BH₄⁸⁺ as a trigonal bipyramid: a lower bound from the local energy of a combination of Slater functions

An electron moves around these fixed nuclei, with positions (x, y, z) in bohr:
  1: charge 5 at (0.016, 0, 0)
  2: charge 1 at (−0.59, 0.35, 0)
  3: charge 1 at (−0.59, −0.35, 0)
  4: charge 1 at (−0.388, 0, 0.574)
  5: charge 1 at (−0.388, 0, −0.574)
E is the ground-state energy. In atomic units, without the constant repulsion between the nuclei, H = −∇²/2 + V, where V is the sum over the nuclei of −(charge)/(distance from the nucleus). Write Δ for ∇².
A variational calculation with many Gaussians gives E ≈ −18.302 (computed). The task is to prove a lower bound without a basis set.

Terms that are alike share a coefficient, and are written as sums:
  Σ is over all the nuclei
  Σ_A is over nucleus 1
  Σ_B is over nuclei 2 and 3
  Σ_C is over nuclei 4 and 5
  Σ_K is over the pairs (1, 2) and (1, 3), 0.70 apart
  Σ_L is over the pairs (1, 4) and (1, 5), 0.70 apart
  Σ_M is over the pair (2, 3), 0.70 apart
  Σ_N is over the pairs (2, 4), (2, 5), (3, 4) and (3, 5), 0.70 apart
  Σ_T is over the triple (1, 2, 3)
Inside a sum, a, b and d are the electron's distances from the first, second and third nucleus. So |∇a| = 1 and Δa = 2/a, and c = ∇a·∇b is the cosine of the angle between the directions to the two nuclei. Also r² = x² + y² + z².

For a positive function P, which may have cusps but no kink across a surface, the local energy of φ = P is
  W = Hφ/φ = V − ΔP/(2P).
For any state ψ, integration by parts gives ⟨ψ|H − W|ψ⟩ = ∫|∇ψ − ψ∇φ/φ|²/2 ≥ 0, so E ≥ inf W (Barta's inequality). If P is a linear combination of fixed functions, W ≥ a given bound is one linear constraint on the coefficients for each point, so the best bound comes from linear programs, and needs no integrals. Only a few constraints are active. Adding a multiple of f to P changes W at the rate ((V − W)f − Δf/2)/P. The sum of these rates, weighted by the active constraints' Lagrange multipliers, is the rate at which the best bound starts to change, so it gives the coefficient's sign. The exception is an f that outgrows P far away, as a negative coefficient would then make P negative. Limits are for ε → 0⁺. Where W diverges, the constraint is that its leading coefficient is not negative, and the rates are those of that coefficient. The rates use the printed coefficients. Multipliers and optimized values are only computed. The multipliers add up to 1, apart from those where W diverges, and negligible ones are left out. “Proved” means that P > 0 and W ≥ the bound were verified for all configurations by interval arithmetic on boxes, with 1/r as a coordinate far away, and with each pole bounded through its coefficient. Proved bounds are rounded down, and the gaps and their percentages come from the bounds and E as printed.

Far away, W tends to −k²/2 if P falls off as exp(−kr), so the bound can only approach E if k ≤ √(−2E) ≈ 6.05. Start with equal orbitals on all the nuclei, P = Σ(exp(−5.7a)). At a nucleus, W has a pole with coefficient 5.7/P minus the charge. For one nucleus of each kind:
  nucleus 1: P ≈ 1.074, coefficient 0.307
  nucleus 2: P ≈ 1.074, coefficient 4.307
  nucleus 4: P ≈ 1.056, coefficient 4.398
No pole is negative, and E ≥ −26.1 is proved, which leaves a gap of 7.8 to the computed E. W is lowest at (−0.23, 0, 0), 0.25 from nucleus 1, which is constraint (1).

Each new term comes from a scan of simple ones, with exponents and constants sized from the variational calculation. Every candidate in turn is added, with all the coefficients roughly optimized, and is set aside if that fails or makes them very large. One of the rest is picked by how close its bound comes to the computed E, with a penalty for a long formula. The other candidates shown are sampled afterwards, favouring those that gain, but leaving out any that beat it or nearly tie. Pairs of the candidates shown are tried too, though some may be skipped. A pair is kept only if it looks clearly better than those tried that include the term picked and have no tiny coefficient. The search also tries dropping a term that it added earlier. These tries are reported only when they are adopted.

Round 1. About 140 candidates are tried for a term βf, including these:
  f = Σ_K(exp(−4.56a − 1.14b)), Δf = Σ_K((−9.12/a − 2.28/b + 1.2996(17 + 8c)) exp(−4.56a − 1.14b)).
  f = Σ_A(a² exp(−15a)), Δf = Σ_A((6 − 90a + 225a²) exp(−15a)).
  f = Σ_L(exp(−5.7a)/(1 + b)), Δf = Σ_L((−11.4/(a(1 + b)) + 32.49/(1 + b) − 2/(b(1 + b)²) + 11.4c/(1 + b)² + 2/(1 + b)³) exp(−5.7a)).
  f = Σ_A(a² exp(−10a)), Δf = Σ_A((6 − 60a + 100a²) exp(−10a)).
With all the coefficients optimized again:
  f | rate at (1) | best β | bound
  Σ_K(exp(−4.56a − 1.14b)) | 10 | 0.84 | −21.6
  Σ_A(a² exp(−15a)) | 0.068 | 8.0 | −25.7
  Σ_L(exp(−5.7a)/(1 + b)) | 5.0 | 6.4 | −22.8
  Σ_A(a² exp(−10a)) | 0.25 | 3.9 | −25.1
Keep Σ_K(exp(−4.56a − 1.14b)), so that P = Σ(exp(−5.7a)) + β Σ_K(exp(−4.56a − 1.14b)).
With β = 0.83, E ≥ −21.7 is proved, which leaves a gap of 3.4.
At the optimum, the active constraints are:
  (1) (−0.23, 0, 0.19), 0.31 from nucleus 1: multiplier 1
  (2) (0.016 + ε, 0, 0), on nucleus 1: the coefficient of 1/ε in W, multiplier 11

Round 2. About 140 candidates are tried for a term γf, including these:
  f = Σ_K((a − b) exp(−5.7a)), Δf = Σ_K((2/a − 11.4(a − b)/a − 2/b + 11.4(c − 1) + 32.49(a − b)) exp(−5.7a)).
  f = Σ_L(exp(−5.7a)/(1 + b)).
  f = Σ_B(a² exp(−15a)), Δf = Σ_B((6 − 90a + 225a²) exp(−15a)).
  f = Σ_N(a² exp(−5.7b)), Δf = Σ_N((6 − 11.4a²/b + 32.49a² − 22.8ac) exp(−5.7b)). It outgrows P far away, so γ ≥ 0.
  f = Σ_L((a − b)² exp(−2.85a − 2.85b)), Δf = Σ_L((4(a − b)/a − 5.7(a − b)²/a − 4(a − b)/b − 5.7(a − b)²/b + 4(1 − c) + 16.245(1 + c)(a − b)²) exp(−2.85a − 2.85b)).
  f = Σ_L((a + b) exp(−2.85a − 2.85b)), Δf = Σ_L((2/a − 5.7(a + b)/a + 2/b − 5.7(a + b)/b − 11.4(1 + c) + 16.245(1 + c)(a + b)) exp(−2.85a − 2.85b)). It outgrows P far away, so γ ≥ 0.
With all the coefficients optimized again:
  f | rates at (1), (2) | weighted sum | best γ | bound
  Σ_K((a − b) exp(−5.7a)) | 3.5, −1.6 | −14 | −1.7 | −19.8
  Σ_L(exp(−5.7a)/(1 + b)) | 0.88, 0.45 | 5.8 | 2.5 | −20.2
  Σ_B(a² exp(−15a)) | −0.013, −0.000074 | −0.014 | −57 | −21.2
  Σ_N(a² exp(−5.7b)) | −1.6, −0.098 | −2.7 | no gain (meaning under about 1% of what is left to gain)
  Σ_L((a − b)² exp(−2.85a − 2.85b)) | −0.69, 0.051 | −0.13 | no gain
  Σ_L((a + b) exp(−2.85a − 2.85b)) | 1.2, −0.37 | −2.9 | no gain
Keep Σ_K((a − b) exp(−5.7a)), so that P = Σ(exp(−5.7a)) + β Σ_K(exp(−4.56a − 1.14b)) + γ Σ_K((a − b) exp(−5.7a)).
With γ = −2 and β = 13, E ≥ −19.83 is proved, which leaves a gap of 1.5.
At the optimum, the active constraints are:
  (1) (−0.1, 0, 0.41), 0.33 from nucleus 4: multiplier 0.8
  (2) (0.15, 0, 0), 0.13 from nucleus 1: multiplier 0.2

Round 3. About 140 candidates are tried for a term δf, including these:
  f = Σ_L((a − b) exp(−5.7a)), Δf = Σ_L((2/a − 11.4(a − b)/a − 2/b + 11.4(c − 1) + 32.49(a − b)) exp(−5.7a)).
  f = Σ_L(b² exp(−5.7a)), Δf = Σ_L((6 − 11.4b²/a + 32.49b² − 22.8bc) exp(−5.7a)). It outgrows P far away, so δ ≥ 0.
  f = Σ_L(exp(−5a − 5b)), Δf = Σ_L((−10/a − 10/b + 50 + 50c) exp(−5a − 5b)).
  f = Σ_L(exp(−4.56a − 1.14b)), Δf = Σ_L((−9.12/a − 2.28/b + 1.2996(17 + 8c)) exp(−4.56a − 1.14b)).
  f = Σ_T((a + b + d) exp(−1.9a − 1.9b − 1.9d)). It outgrows P far away, so δ ≥ 0.
With all the coefficients optimized again:
  f | rates at (1), (2) | weighted sum | best δ | bound
  Σ_L((a − b) exp(−5.7a)) | 0.47, −0.87 | 0.20 | 4.9 | −19.17
  Σ_L(b² exp(−5.7a)) | −0.025, 0.69 | 0.12 | 1.3 | −19.73
  Σ_L(exp(−5a − 5b)) | 0.23, −0.057 | 0.17 | 4.6 | −19.62
  Σ_L(exp(−4.56a − 1.14b)) | 0.35, −0.10 | 0.26 | 2.2 | −19.30
  Σ_T((a + b + d) exp(−1.9a − 1.9b − 1.9d)) | 0.10, −0.13 | 0.054 | 13 | −19.52
Keep Σ_L((a − b) exp(−5.7a)), so that P = Σ(exp(−5.7a)) + β Σ_K(exp(−4.56a − 1.14b)) + γ Σ_K((a − b) exp(−5.7a)) + δ Σ_L((a − b) exp(−5.7a)).
With δ = 5, γ = −7 and β = 14.5, E ≥ −19.19 is proved, which leaves a gap of 0.89.
At the optimum, the active constraints are:
  (1) (−0.57, 0, 0.24), 0.38 from nucleus 4: multiplier 0.89
  (2) (0.11, 0, 0), 0.094 from nucleus 1: multiplier 0.11

Round 4. So far k = 5.7. Try other values in P = Σ(exp(−ka)) + β Σ_K(exp(−0.8ka − 0.2kb)) + γ Σ_K((a − b) exp(−ka)) + δ Σ_L((a − b) exp(−ka)), optimizing the coefficients for each:
  k = 4.3: −23.08
  k = 4.8: −20.72
  k = 5.2: −19.54
  k = 5.6: −19.01
  k = 5.7: −19.17
  k = 6: −19.86
Keep k = 5.6, so that P = Σ(exp(−5.6a)) + β Σ_K(exp(−4.48a − 1.12b)) + γ Σ_K((a − b) exp(−5.6a)) + δ Σ_L((a − b) exp(−5.6a)).
With δ = 5, γ = −7 and β = 12.2, E ≥ −19.03 is proved, which leaves a gap of 0.73.
At the optimum, the active constraints are:
  (1) (−0.53, 0, 0.25), 0.35 from nucleus 4: multiplier 0.89
  (2) (0.09, 0, 0), 0.074 from nucleus 1: multiplier 0.11

Round 5. About 140 candidates are tried for a term ηf, including these:
  f = Σ_K(exp(−2.8a − 2.8b)), Δf = Σ_K((−5.6/a − 5.6/b + 15.68(1 + c)) exp(−2.8a − 2.8b)).
  f = Σ_M(exp(−2.8a − 2.8b)), Δf = Σ_M((−5.6/a − 5.6/b + 15.68(1 + c)) exp(−2.8a − 2.8b)).
  f = Σ_N(a exp(−5.6b)), Δf = Σ_N((2/a − 11.2a/b + 31.36a − 11.2c) exp(−5.6b)). It outgrows P far away, so η ≥ 0.
  f = Σ_N((b − a) exp(−5.6b)), Δf = Σ_N((−2/a + 2/b − 11.2(b − a)/b + 11.2(c − 1) + 31.36(b − a)) exp(−5.6b)).
  f = Σ_N(ab exp(−5a − 5b)), Δf = Σ_N((2a/b + 2b/a − 10a(2 + c) − 10b(2 + c) + 2c + 50ab(1 + c)) exp(−5a − 5b)).
With all the coefficients optimized again:
  f | rates at (1), (2) | weighted sum | best η | bound
  Σ_K(exp(−2.8a − 2.8b)) | 0.38, −0.51 | 0.28 | 1.9 | −18.82
  Σ_M(exp(−2.8a − 2.8b)) | 0.64, −0.081 | 0.56 | 2.2 | −18.78
  Σ_N(a exp(−5.6b)) | −1.0, −0.28 | −0.92 | no gain
  Σ_N((b − a) exp(−5.6b)) | 1.7, 0.021 | 1.5 | 0.35 | −18.71
  Σ_N(ab exp(−5a − 5b)) | 0.085, −0.0075 | 0.075 | 23 | −18.69
Keep Σ_N(ab exp(−5a − 5b)), so that P = Σ(exp(−5.6a)) + β Σ_K(exp(−4.48a − 1.12b)) + γ Σ_K((a − b) exp(−5.6a)) + δ Σ_L((a − b) exp(−5.6a)) + η Σ_N(ab exp(−5a − 5b)).
With η = 20, δ = 16, γ = −23 and β = 36, E ≥ −18.7 is proved, which leaves a gap of 0.40.
At the optimum, the active constraints are:
  (1) (0.04, 0.19, 0), 0.19 from nucleus 1: multiplier 0.9
  (2) (−0.36, 0, 0.37), 0.21 from nucleus 4: multiplier 0.1

Round 6. About 140 candidates are tried for a term ζf, including these:
  f = Σ_C(a exp(−5.6a)), Δf = Σ_C((2/a − 22.4 + 31.36a) exp(−5.6a)). It outgrows P far away, so ζ ≥ 0.
  f = z² exp(−10√(0.05 + r²)), Δf = (2 + 100r²z²/(0.05 + r²) + 10r²z²/((0.05 + r²)√(0.05 + r²)) − 70z²/√(0.05 + r²)) exp(−10√(0.05 + r²)).
  f = Σ_K(a exp(−5.6b)), Δf = Σ_K((2/a − 11.2a/b + 31.36a − 11.2c) exp(−5.6b)). It outgrows P far away, so ζ ≥ 0.
  f = z² exp(−5.6√(0.05 + r²))/(0.05 + r²), Δf = (2/(0.05 + r²) − 39.2z²/((0.05 + r²)√(0.05 + r²)) − 14z²/(0.05 + r²)² + 31.36r²z²/(0.05 + r²)² + 28r²z²/((0.05 + r²)²√(0.05 + r²)) + 8r²z²/(0.05 + r²)³) exp(−5.6√(0.05 + r²)).
With all the coefficients optimized again:
  f | rates at (1), (2) | weighted sum | best ζ | bound
  Σ_C(a exp(−5.6a)) | −0.0217, 0.224 | 0.0029 | 2.5 | −18.69
  z² exp(−10√(0.05 + r²)) | −0.0031, 0.00059 | −0.0027 | −69 | −18.58
  Σ_K(a exp(−5.6b)) | −0.019, −0.085 | −0.026 | no gain
  z² exp(−5.6√(0.05 + r²))/(0.05 + r²) | −0.13, 0.020 | −0.12 | −1.4 | −18.57
Keep z² exp(−5.6√(0.05 + r²))/(0.05 + r²), so that P = Σ(exp(−5.6a)) + β Σ_K(exp(−4.48a − 1.12b)) + γ Σ_K((a − b) exp(−5.6a)) + δ Σ_L((a − b) exp(−5.6a)) + η Σ_N(ab exp(−5a − 5b)) + ζz² exp(−5.6√(0.05 + r²))/(0.05 + r²).
With ζ = −1.4, η = 15, δ = 19, γ = −25 and β = 34, E ≥ −18.59 is proved, which leaves a gap of 0.29.
At the optimum, the active constraints are:
  (1) (−0.07, 0.23, 0.54), 0.39 from nucleus 4: multiplier 0.611
  (2) (−0.05, 0.06, 0), 0.089 from nucleus 1: multiplier 0.31
  (3) (0.02, 0.13, 0.16), 0.21 from nucleus 1: multiplier 0.07
  (4) (−0.47, 0, 0.28), 0.31 from nucleus 4: multiplier 0.009

Round 7. About 140 candidates are tried for a term κf, including these:
  f = Σ_C(exp(−5.6a)/(0.3 + a)), Δf = Σ_C((−11.2/(a(0.3 + a)) + 31.36/(0.3 + a) − 2/(a(0.3 + a)²) + 11.2/(0.3 + a)² + 2/(0.3 + a)³) exp(−5.6a)).
  f = Σ_K((b − a) exp(−5.6b)), Δf = Σ_K((−2/a + 2/b − 11.2(b − a)/b + 11.2(c − 1) + 31.36(b − a)) exp(−5.6b)).
  f = x² exp(−10√(0.2 + r²)), Δf = (2 + 100r²x²/(0.2 + r²) + 10r²x²/((0.2 + r²)√(0.2 + r²)) − 70x²/√(0.2 + r²)) exp(−10√(0.2 + r²)).
  f = x² exp(−5.6√(0.2 + r²))/(0.2 + r²), Δf = (2/(0.2 + r²) − 39.2x²/((0.2 + r²)√(0.2 + r²)) − 14x²/(0.2 + r²)² + 31.36r²x²/(0.2 + r²)² + 28r²x²/((0.2 + r²)²√(0.2 + r²)) + 8r²x²/(0.2 + r²)³) exp(−5.6√(0.2 + r²)).
With all the coefficients optimized again:
  f | rates at (1), (2), (3), (4) | weighted sum | best κ | bound
  Σ_C(exp(−5.6a)/(0.3 + a)) | −0.26, −0.10, −0.077, −0.28 | −0.20 | −0.10 | −18.558
  Σ_K((b − a) exp(−5.6b)) | 0.018, −0.019, −0.0039, 0.21 | 0.0067 | 0.84 | −18.569
  x² exp(−10√(0.2 + r²)) | −0.00025, −0.00037, −0.00049, 0.00063 | −0.00030 | −190 | −18.522
  x² exp(−5.6√(0.2 + r²))/(0.2 + r²) | −0.012, −0.013, −0.018, 0.029 | −0.012 | −3.2 | −18.535
Keep x² exp(−10√(0.2 + r²)), so that P = Σ(exp(−5.6a)) + β Σ_K(exp(−4.48a − 1.12b)) + γ Σ_K((a − b) exp(−5.6a)) + δ Σ_L((a − b) exp(−5.6a)) + η Σ_N(ab exp(−5a − 5b)) + ζz² exp(−5.6√(0.05 + r²))/(0.05 + r²) + κx² exp(−10√(0.2 + r²)).
With κ = −200, ζ = −1.4, η = 22.7, δ = 19, γ = −25.03 and β = 34.3, E ≥ −18.53 is proved, which leaves a gap of 0.23.
At the optimum, the active constraints are:
  (1) (0, 0.14, 0.59), 0.41 from nucleus 4: multiplier 0.54
  (2) (−0.04, 0.04, 0), 0.069 from nucleus 1: multiplier 0.23
  (3) (−0.4, 0, 0.19), 0.38 from nucleus 4: multiplier 0.13
  (4) (0.38, 0, 0), 0.36 from nucleus 1: multiplier 0.05
  (5) (−1.24, 0, 0), 0.74 from nuclei 2 and 3: multiplier 0.05

Round 8. About 140 candidates are tried for a term νf, including these:
  f = Σ_N(exp(−2.8a − 2.8b)), Δf = Σ_N((−5.6/a − 5.6/b + 15.68(1 + c)) exp(−2.8a − 2.8b)).
  f = Σ_B(exp(−5.6a)/(1 + a)), Δf = Σ_B((−11.2/(a(1 + a)) + 31.36/(1 + a) − 2/(a(1 + a)²) + 11.2/(1 + a)² + 2/(1 + a)³) exp(−5.6a)).
  f = Σ_K(exp(−5.6b)/(1 + a)), Δf = Σ_K((−11.2/(b(1 + a)) + 31.36/(1 + a) − 2/(a(1 + a)²) + 11.2c/(1 + a)² + 2/(1 + a)³) exp(−5.6b)).
  f = x² exp(−5.6√(0.05 + r²))/(0.05 + r²), Δf = (2/(0.05 + r²) − 39.2x²/((0.05 + r²)√(0.05 + r²)) − 14x²/(0.05 + r²)² + 31.36r²x²/(0.05 + r²)² + 28r²x²/((0.05 + r²)²√(0.05 + r²)) + 8r²x²/(0.05 + r²)³) exp(−5.6√(0.05 + r²)).
  f = x² exp(−5.6√(0.2 + r²))/(0.2 + r²).
  f = Σ_C(exp(−10a)), Δf = Σ_C((100 − 20/a) exp(−10a)).
With all the coefficients optimized again:
  f | rates at (1), (2), (3), (4), (5) | weighted sum | best ν | bound
  Σ_N(exp(−2.8a − 2.8b)) | 0.031, −0.21, 0.28, −0.020, 0.57 | 0.032 | no gain
  Σ_B(exp(−5.6a)/(1 + a)) | −0.024, −0.075, −0.14, −0.0064, −0.13 | −0.055 | −0.56 | −18.494
  Σ_K(exp(−5.6b)/(1 + a)) | −0.024, −0.084, −0.043, −0.0095, −0.024 | −0.040 | −1.1 | −18.483
  x² exp(−5.6√(0.05 + r²))/(0.05 + r²) | −0.032, −0.13, 0.096, 0.26, 0.0048 | −0.021 | −0.30 | −18.518
  x² exp(−5.6√(0.2 + r²))/(0.2 + r²) | −0.013, −0.013, 0.039, 0.072, 0.011 | −0.00079 | no gain
  Σ_C(exp(−10a)) | −0.17, −0.0078, −0.10, −0.00093, −0.015 | −0.11 | −0.29 | −18.503
Keep Σ_K(exp(−5.6b)/(1 + a)), so that P = Σ(exp(−5.6a)) + β Σ_K(exp(−4.48a − 1.12b)) + γ Σ_K((a − b) exp(−5.6a)) + δ Σ_L((a − b) exp(−5.6a)) + η Σ_N(ab exp(−5a − 5b)) + ζz² exp(−5.6√(0.05 + r²))/(0.05 + r²) + κx² exp(−10√(0.2 + r²)) + ν Σ_K(exp(−5.6b)/(1 + a)).
With ν = −1.1, κ = −160, ζ = −1.1, η = 21, δ = 17, γ = −22.4 and β = 31, E ≥ −18.485 is proved, which leaves a gap of 0.18.

In all, P = Σ(exp(−5.6a)) + 31 Σ_K(exp(−4.48a − 1.12b)) − 22.4 Σ_K((a − b) exp(−5.6a)) + 17 Σ_L((a − b) exp(−5.6a)) + 21 Σ_N(ab exp(−5a − 5b)) − 1.1z² exp(−5.6√(0.05 + r²))/(0.05 + r²) − 160x² exp(−10√(0.2 + r²)) − 1.1 Σ_K(exp(−5.6b)/(1 + a))
gives E ≥ −18.485. The gap is 1.0% of the binding energy, −E.